⁵⁵Ca in the f7/2–p3/2–p1/2–f5/2 shell model with a quadrupole force, spin 3/2

⁵⁵Ca is modelled as 15 neutrons outside an inert ⁴⁰Ca core, in the finite basis of the orbits 0f7/2, 1p3/2, 1p1/2 and 0f5/2 at ε = 0, 2.1, 4 and 6.5 MeV. They interact only through the force −0.12 MeV·(r₁r₂/b²)² P₂(cos θ₁₂) between distinct nucleons, for oscillator orbitals of length b. Bound E, the lowest of the 198 levels with spin I = 3/2.

Bounds are rounded outwards (lower ones down, upper ones up). Gaps come from the printed numbers, and each set of other percentages is rounded to sum to 100%, counting any unlisted rest.

Some diagonal elements of the interaction V, in MeV:
p3/2–p3/2, J = 0, 2: −0.49, 0.29
p3/2–p1/2, J = 1, 2: 0.49, 0.10
p3/2–f5/2, J = 1…4: −0.36, −0.01, 0.37, −0.10
p1/2–p1/2, J = 0: 0
p1/2–f5/2, J = 2, 3: −0.07, 0.34
f5/2–f5/2, J = 0, 2, 4: −0.56, −0.06, 0.28
Between J = 0 pairs in f7/2, p3/2, p1/2, f5/2, V ≈ [−0.58, −0.61, 0, −0.08; −0.61, −0.49, −0.69, −0.12; 0, −0.69, 0, −0.58; −0.08, −0.12, −0.58, −0.56].

Average over all determinants of (f7/2)⁸ (p3/2)⁴ (p1/2)² (f5/2)¹. Pair counts times means of the unrounded V are 28·0.0827 for f7/2–f7/2, 32·0.1080 for f7/2–p3/2, 8·0.0116 for f7/2–f5/2, 6·0.1620 for p3/2–p3/2, 8·0.2430 for p3/2–p1/2, 4·0.0240 for p3/2–f5/2 and 2·0.1680 for p1/2–f5/2, with a mean of 0 for the other 17 pairs. With Σε = 22.9, this centroid, taken without regard to spin, is 32.11.

H is the sum over 105 pairs of V + (ε₁ + ε₂)/14, whose lowest eigenvalues are at least −1.194 (J = 0), −0.969 (J = 2), −0.556 (J = 4) and −0.445 (J = 2). So E ≥ 105·(−1.194) ≥ −125.37. By Sasaki's bound one pair state holds at most (15 − 1)/2 = 7 pairs, so filling the multiplets gives E ≥ 7·(−1.194) + 35·(−0.969) + 63·(−0.556) ≥ −77.31.

Minimizing ⟨H⟩ over two-body density matrices that obey necessary conditions gives a lower bound. Coupled to good angular momentum, the matrix has 94 entries, with ⟨I²⟩ = 15/4 (which fixes the spin only on average). D, Q and G require ⟨O†O⟩ ≥ 0 for O = aa, a†a† and a†a, and T1 and T2 require ⟨O†O + OO†⟩ ≥ 0 for a†a†a† and a†a†a, in blocks labelled by the rank of O. Where a row's optimum clearly violates a block not yet imposed, one is named.
conditions | blocks, largest size | E ≥ | gap | violated eigenvalue | time
D | 7, 8 | −70.31 | 6931% | G(1): −12 | 30 ms
DQ | 14, 8 | 28.29 | 313% | G(1): −1.3 | 40 ms
DG | 15, 13 | 31.33 | 109% | Q(3): −0.027 | 60 ms
DQG | 22, 13 | 31.50 | 98% | T1(7/2): −0.024 | 80 ms
+T1 | 31, 28 | 31.61 | 91% | T2(11/2): −0.0066 | 0.2 s
+T2 | 41, 89 | 31.65 | 88% | – | 2 s
From above, diagonalization (1,544 states, 0.6 s) gives 32.96. So 31.65 ≤ E ≤ 32.96 MeV, with the lower bound from the +T2 row, whose own certificate isn't printed. Gaps to that upper bound are shares of 1.49 MeV, the depth of V's lowest eigenvalue.

In the trial state, the DQG certificate's squares make up its gap of 1.46 MeV (G 58%, Q 28%, D 14%). Of its 8 G blocks, these matter most. Listed, from unrounded values, are the lowest eigenvalue at the DQ optimum, the MeV lost if the block is dropped, its squares' value in the trial state, and the main transitions in its leading square.
block | eigenvalue | loss | value | transitions
(2) | −0.80 | 0.21 | 0.12 | 70% f5/2→f7/2, 19% f5/2→p3/2, 5% p1/2→p3/2
(3) | −0.77 | 0.18 | 0.25 | 59% p1/2→f7/2, 12% f5/2→p1/2, 11% p3/2→p3/2
(1) | −1.33 | 0.13 | 0.45 | 83% f5/2→f7/2, 9% p1/2→p3/2, 5% f5/2→p3/2
(4) | −0.14 | 0.012 | 0.01 | 48% p1/2→f7/2, 26% f5/2→p3/2, 19% f5/2→f7/2

The orbits' occupations (uncertified), and the number of pairs in the fullest J = 0 state:
optimum | f7/2 | p3/2 | p1/2 | f5/2 | pairs
DQ | 7.86 | 3.14 | 1.00 | 3.00 | 5.00
DQG | 7.98 | 3.93 | 1.84 | 1.24 | 1.06
+T1 | 7.98 | 3.93 | 1.74 | 1.35 | 1.08
+T2 | 7.99 | 3.92 | 1.73 | 1.36 | 1.06
diagonalization | 7.98 | 3.72 | 1.15 | 2.14 | 1.00

The lowest level of each of these spins, with the same H, has these two lower bounds and upper bound:
I | DQG | +T2 | E ≤
1/2 | 31.43 | 31.68 | 32.79
3/2 | 31.50 | 31.65 | 32.96
5/2 | 31.72 | 31.78 | 31.87
7/2 | 32.28 | 32.47 | 33.50
9/2 | 33.08 | 33.40 | 34.14
11/2 | 34.10 | 34.54 | 35.34
13/2 | 35.35 | 35.92 | 37.42
These figures can't order I = 1/2 or 3/2 against I = 5/2. Above the I = 5/2 level, I = 7/2 lies at 0.60 to 1.72, I = 9/2 lies at 1.53 to 2.36 and I = 11/2 lies at 2.67 to 3.56 MeV, and I = 13/2 lies above it too. A mixture of the I = 1/2 and 5/2 trial states has the same ⟨I²⟩ as I = 3/2 and an energy of at most 32.45, so no further positivity condition could lift that spin's bound above that energy.